Critical couplings of two, three and many bosons with the attraction r·e^(−r) + r²e^(−3r)

In the 3D continuum (ħ = 1), N bosons have H = Σ pᵢ²/2 − gΣ v(rᵢⱼ), with v = r·e^(−r) + r²e^(−3r). Let g(N) be the infimum of the g at which H takes negative values. Bound g(3), and compare with g(2).

Final and intermediate bounds are rounded outwards (lower ones down, upper ones up), with the terms of ⟨v⟩ rounded down and the closing ranges of g inwards. Gaps come from the printed bounds.

1. Reduction to a pair. Since Σ pᵢ² ≥ Σ (pᵢ − pⱼ)²/N, H is at least 2/N of a sum of two-body Hamiltonians with coupling Ng/2. So g(N) ≥ 2g(2)/N. As v ≥ 0, by Birman and Schwinger 1/g(2) is the largest eigenvalue of the s-wave kernel K = √v(r)·min(r, r′)·√v(r′) on r > 0. No eigenvalue is negative, so the largest lies between tr K²/tr K and √(tr K²) ≤ tr K.

2. The trace. tr K = ∫rv dr = 2 + 2/27 = 56/27, so g(2) ≥ 0.4821 and g(3) ≥ 2·0.4821/3 = 0.3214.

3. The trace of the square. tr K² = 2∫vI dr, where I = ∫₀ʳ s²v ds = 494/81 − (6 + 6r + 3r² + r³)e^(−r) − (8/81 + 8r/27 + 4r²/9 + 4r³/9 + r⁴/3)e^(−3r). Collecting equal exponents, tr K² = 2(494/81 − 39/8 + 988/2187 − 307/648 − 11/1944) = 20927/8748. So 0.6465 ≤ 1/√(tr K²) ≤ g(2) ≤ tr K/tr K² ≤ 0.8671, and g(3) ≥ 2·0.6465/3 = 0.431.

4. Three bosons. In exp(−(1/8)(r₁₂ + r₁₃ + r₂₃)), integrating out the third particle gives r₁₂ the density (r²/56 + r³/224 + r⁴/2688)e^(−r/2), so ⟨v⟩ ≥ 0.021164 + 0.014109 + 0.003919 + 0.000815 + 0.000291 + 0.000041 = 0.040339. By parts, the kinetic energy for each pair is (1/8)⟨1/r⟩ = 5/224, and ⟨H⟩ < 0 once g⟨v⟩ exceeds it. So g(3) ≤ (5/224)/0.040339 ≤ 0.5534.

5. Many bosons. With all in e^(−r/3), r₁₂ has the density (r²/54 + r³/81 + 2r⁴/729)e^(−2r/3), so ⟨v⟩ ≥ 0.0144 + 0.02304 + 0.01536 + 0.000670 + 0.000609 + 0.000221 = 0.0543. The relative kinetic energy is (1/18)(N − 1), against gN(N − 1)⟨v⟩/2. So N·g(N) ≤ (1/9)/0.0543 ≤ 2.047, while step 1 gives N·g(N) ≥ 1.293.

Result: 0.431 ≤ g(3) ≤ 0.5534. Relative to the lower bound on g(2), 0.6465, the gaps are 35.9% (trace) and 18.9% (trace of the square). For 0.5534 < g < 0.6465, three bind and two don't. For 0.4094 < g < 0.431, five have negative energy and three don't. Numerically g(2) ≈ 0.6568 (uncertified).

Second case. N bosons have H = Σ pᵢ²/2 − gΣ v(rᵢⱼ), with v = r·e^(−r) + 6r²e^(−3r).

1. Reduction to a pair. As in the last case.

2. The trace. tr K = ∫rv dr = 2 + 4/9 = 22/9, so g(2) ≥ 0.4090 and g(3) ≥ 2·0.4090/3 = 409/1500 ≥ 0.2726.

3. The trace of the square. tr K² = 2∫vI dr, where I = ∫₀ʳ s²v ds = 178/27 − (6 + 6r + 3r² + r³)e^(−r) − (16/27 + 16r/9 + 8r²/3 + 8r³/3 + 2r⁴)e^(−3r). Collecting equal exponents, tr K² = 2(178/27 − 39/8 + 712/243 − 307/108 − 11/54) = 3113/972. So 0.5587 ≤ 1/√(tr K²) ≤ g(2) ≤ tr K/tr K² ≤ 0.7633, and g(3) ≥ 2·0.5587/3 ≥ 0.3724.

4. Three bosons. In exp(−(1/6)(r₁₂ + r₁₃ + r₂₃)), integrating out the third particle gives r₁₂ the density (8r²/189 + 8r³/567 + 8r⁴/5103)e^(−2r/3), so ⟨v⟩ ≥ 0.032914 + 0.026331 + 0.008777 + 0.009196 + 0.004180 + 0.000760 = 0.082158. By parts, the kinetic energy for each pair is (1/6)⟨1/r⟩ = 5/126, and ⟨H⟩ < 0 once g⟨v⟩ exceeds it. So g(3) ≤ (5/126)/0.082158 ≤ 0.4831.

5. Many bosons. With all in e^(−0.4r), r₁₂ has the density (0.032r² + 0.0256r³ + 64r⁴/9375)e^(−0.8r), so ⟨v⟩ ≥ 0.018289 + 0.032515 + 0.024085 + 0.005815 + 0.006121 + 0.002577 = 0.089402. The relative kinetic energy is 0.08(N − 1), against gN(N − 1)⟨v⟩/2. So N·g(N) ≤ 0.16/0.089402 ≤ 1.790, while step 1 gives N·g(N) ≥ 1.1174.

Result: 0.3724 ≤ g(3) ≤ 0.4831. Relative to the lower bound on g(2), 0.5587, the gaps are 37.7% (trace) and 19.8% (trace of the square). For 0.4831 < g < 0.5587, three bind and two don't. For 0.358 < g < 0.3724, five have negative energy and three don't. Numerically g(2) ≈ 0.5692 (uncertified).

Third case. N bosons have H = Σ pᵢ²/2 − gΣ v(rᵢⱼ), with v = r·e^(−r) + 27r²e^(−3r).

1. Reduction to a pair. As in the last case.

2. The trace. tr K = ∫rv dr = 2 + 2 = 4, so g(2) ≥ 0.25 and g(3) ≥ 2·0.25/3 = 1/6 ≥ 0.1666.

3. The trace of the square. tr K² = 2∫vI dr, where I = ∫₀ʳ s²v ds = 26/3 − (6 + 6r + 3r² + r³)e^(−r) − (8/3 + 8r + 12r² + 12r³ + 9r⁴)e^(−3r). Collecting equal exponents, tr K² = 2(26/3 − 39/8 + 52/3 − 307/24 − 33/8) = 101/12. So 0.3446 ≤ 1/√(tr K²) ≤ g(2) ≤ tr K/tr K² ≤ 0.4753, and g(3) ≥ 2·0.3446/3 = 1723/7500 ≥ 0.2297.

4. Three bosons. In exp(−0.2(r₁₂ + r₁₃ + r₂₃)), integrating out the third particle gives r₁₂ the density (64r²/875 + 128r³/4375 + 256r⁴/65625)e^(−0.8r), so ⟨v⟩ ≥ 0.04180 + 0.03716 + 0.01376 + 0.05981 + 0.03148 + 0.00662 = 0.19063. By parts, the kinetic energy for each pair is 0.2⟨1/r⟩ = 2/35, and ⟨H⟩ < 0 once g⟨v⟩ exceeds it. So g(3) ≤ (2/35)/0.19063 ≤ 0.2998.

5. Many bosons. With all in e^(−r/2), r₁₂ has the density (r²/16 + r³/16 + r⁴/48)e^(−r), so ⟨v⟩ ≥ 0.02343 + 0.04687 + 0.03906 + 0.03955 + 0.04943 + 0.02471 = 0.22305. The relative kinetic energy is (1/8)(N − 1), against gN(N − 1)⟨v⟩/2. So N·g(N) ≤ (1/4)/0.22305 ≤ 1.121, while step 1 gives N·g(N) ≥ 0.6892.

Result: 0.2297 ≤ g(3) ≤ 0.2998. Relative to the lower bound on g(2), 0.3446, the gaps are 38.7% (trace) and 20.3% (trace of the square). For 0.2998 < g < 0.3446, three bind and two don't. For 0.2242 < g < 0.2297, five have negative energy and three don't. Numerically g(2) ≈ 0.3515 (uncertified).